The saturation field of a Heisenberg magnet on the infinite star lattice

Site i has spin sᵢ and spin vector Sᵢ (ħ = 1), for which its name also stands. Letters name the sites of a cell, subscripts give the cell's coordinates, and H is the sum of h over all translations. When −BΣᵢ Sᵢᶻ is added, the fully polarized state is a ground state exactly when B ≥ B*. Enclose B* for
  (a) h = a₀₀·b₀₀ + a₀₀·c₀₀ + b₀₀·c₀₀ + d₀₀·f₀₀ + d₀₀·g₀₀ + f₀₀·g₀₀ + 2a₀₀·d₀₀ + 2b₁₀·f₀₀ + 2c₀₁·g₀₀, with all spins 3/2
  (b) h = 3a₀₀·b₀₀ + 3a₀₀·c₀₀ + 3b₀₀·c₀₀ + 3d₀₀·f₀₀ + 3d₀₀·g₀₀ + 3f₀₀·g₀₀ + a₀₀·d₀₀ + b₁₀·f₀₀ + c₀₁·g₀₀, with all spins 1/2
  (c) h = 4a₀₀·b₀₀ + 4a₀₀·c₀₀ + 4b₀₀·c₀₀ + 4d₀₀·f₀₀ + 4d₀₀·g₀₀ + 4f₀₀·g₀₀ + a₀₀·d₀₀ + b₁₀·f₀₀ + c₀₁·g₀₀, with all spins 1
  (d) h = 2a₀₀·b₀₀ + 2a₀₀·c₀₀ + 2b₀₀·c₀₀ + 2d₀₀·f₀₀ + 2d₀₀·g₀₀ + 2f₀₀·g₀₀ + a₀₀·d₀₀ + b₁₀·f₀₀ + c₀₁·g₀₀, with all spins 3/2

(a) Put nᵢ = sᵢ − Sᵢᶻ ≥ 0 and let J be the couplings. Counted from the polarized state, the energy is Σ Jnᵢnⱼ + Σ (B − Σⱼ Jsⱼ)nᵢ plus the transverse exchange. With |A|² = A†A, that exchange is the cross part of W/2, where
  W = 2|a₀₀⁺ + d₀₀⁺|² + 2|f₀₀⁺ + b₁₀⁺|² + 2|g₀₀⁺ + c₀₁⁺|² + |a₀₀⁺ + b₀₀⁺ + c₀₀⁺|² + |d₀₀⁺ + f₀₀⁺ + g₀₀⁺|² + translates.
The rest of W is Σ κᵢSᵢ⁻Sᵢ⁺, and Sᵢ⁻Sᵢ⁺ = nᵢ(2sᵢ + 1 − nᵢ) ≤ 2sᵢnᵢ. Both W and Σ Jnᵢnⱼ are nonnegative and can be dropped. So no number of flips lowers the energy once B ≥ Σⱼ Jsⱼ + κᵢsᵢ at every site:
site | Σⱼ Jsⱼ | κᵢ | field
a | 6 | 2 + 1 = 3 | 21/2
b | 6 | 2 + 1 = 3 | 21/2
c | 6 | 2 + 1 = 3 | 21/2
d | 6 | 2 + 1 = 3 | 21/2
f | 6 | 2 + 1 = 3 | 21/2
g | 6 | 2 + 1 = 3 | 21/2
So B* ≤ 21/2.

One magnon, made by Σ uᵢSᵢ⁻, lowers the energy if B < Σ Jsᵢsⱼ(uᵢ − uⱼ)²/Σ sᵢuᵢ². With u = (1, 0, −1, −1, 0, 1) in every cell,
  B* ≥ [9·1² + (27/2)·2²]/[6·1²] = 21/2 = 10.5. The bounds meet, so B* = 21/2 = 10.5.

(b) Now
  W = |a₀₀⁺ + d₀₀⁺|² + |f₀₀⁺ + b₁₀⁺|² + |g₀₀⁺ + c₀₁⁺|² + 3|a₀₀⁺ + b₀₀⁺ + c₀₀⁺|² + 3|d₀₀⁺ + f₀₀⁺ + g₀₀⁺|² + translates.
It is enough that B reach these fields:
site | Σⱼ Jsⱼ | κᵢ | field
a | 7/2 | 1 + 3 = 4 | 11/2
b | 7/2 | 1 + 3 = 4 | 11/2
c | 7/2 | 1 + 3 = 4 | 11/2
d | 7/2 | 1 + 3 = 4 | 11/2
f | 7/2 | 1 + 3 = 4 | 11/2
g | 7/2 | 1 + 3 = 4 | 11/2
So B* ≤ 11/2.

With u = (1, −1, 0, −1, 1, 0) in every cell,
  B* ≥ [2·2² + 3·1²]/[2·1²] = 11/2 = 5.5. The bounds meet, so B* = 11/2 = 5.5.

(c) Now
  W = |a₀₀⁺ + d₀₀⁺|² + |f₀₀⁺ + b₁₀⁺|² + |g₀₀⁺ + c₀₁⁺|² + 4|a₀₀⁺ + b₀₀⁺ + c₀₀⁺|² + 4|d₀₀⁺ + f₀₀⁺ + g₀₀⁺|² + translates.
It is enough that B reach these fields:
site | Σⱼ Jsⱼ | κᵢ | field
a | 9 | 1 + 4 = 5 | 14
b | 9 | 1 + 4 = 5 | 14
c | 9 | 1 + 4 = 5 | 14
d | 9 | 1 + 4 = 5 | 14
f | 9 | 1 + 4 = 5 | 14
g | 9 | 1 + 4 = 5 | 14
So B* ≤ 14.

With u = (1, −1, 0, −1, 1, 0) in every cell,
  B* ≥ [10·2² + 16·1²]/[4·1²] = 14. The bounds meet, so B* = 14.

(d) Now
  W = |a₀₀⁺ + d₀₀⁺|² + |f₀₀⁺ + b₁₀⁺|² + |g₀₀⁺ + c₀₁⁺|² + 2|a₀₀⁺ + b₀₀⁺ + c₀₀⁺|² + 2|d₀₀⁺ + f₀₀⁺ + g₀₀⁺|² + translates.
It is enough that B reach these fields:
site | Σⱼ Jsⱼ | κᵢ | field
a | 15/2 | 1 + 2 = 3 | 12
b | 15/2 | 1 + 2 = 3 | 12
c | 15/2 | 1 + 2 = 3 | 12
d | 15/2 | 1 + 2 = 3 | 12
f | 15/2 | 1 + 2 = 3 | 12
g | 15/2 | 1 + 2 = 3 | 12
So B* ≤ 12.

With u = (1, 0, −1, −1, 0, 1) in every cell,
  B* ≥ [18·1² + (27/2)·2²]/[6·1²] = 12. The bounds meet, so B* = 12.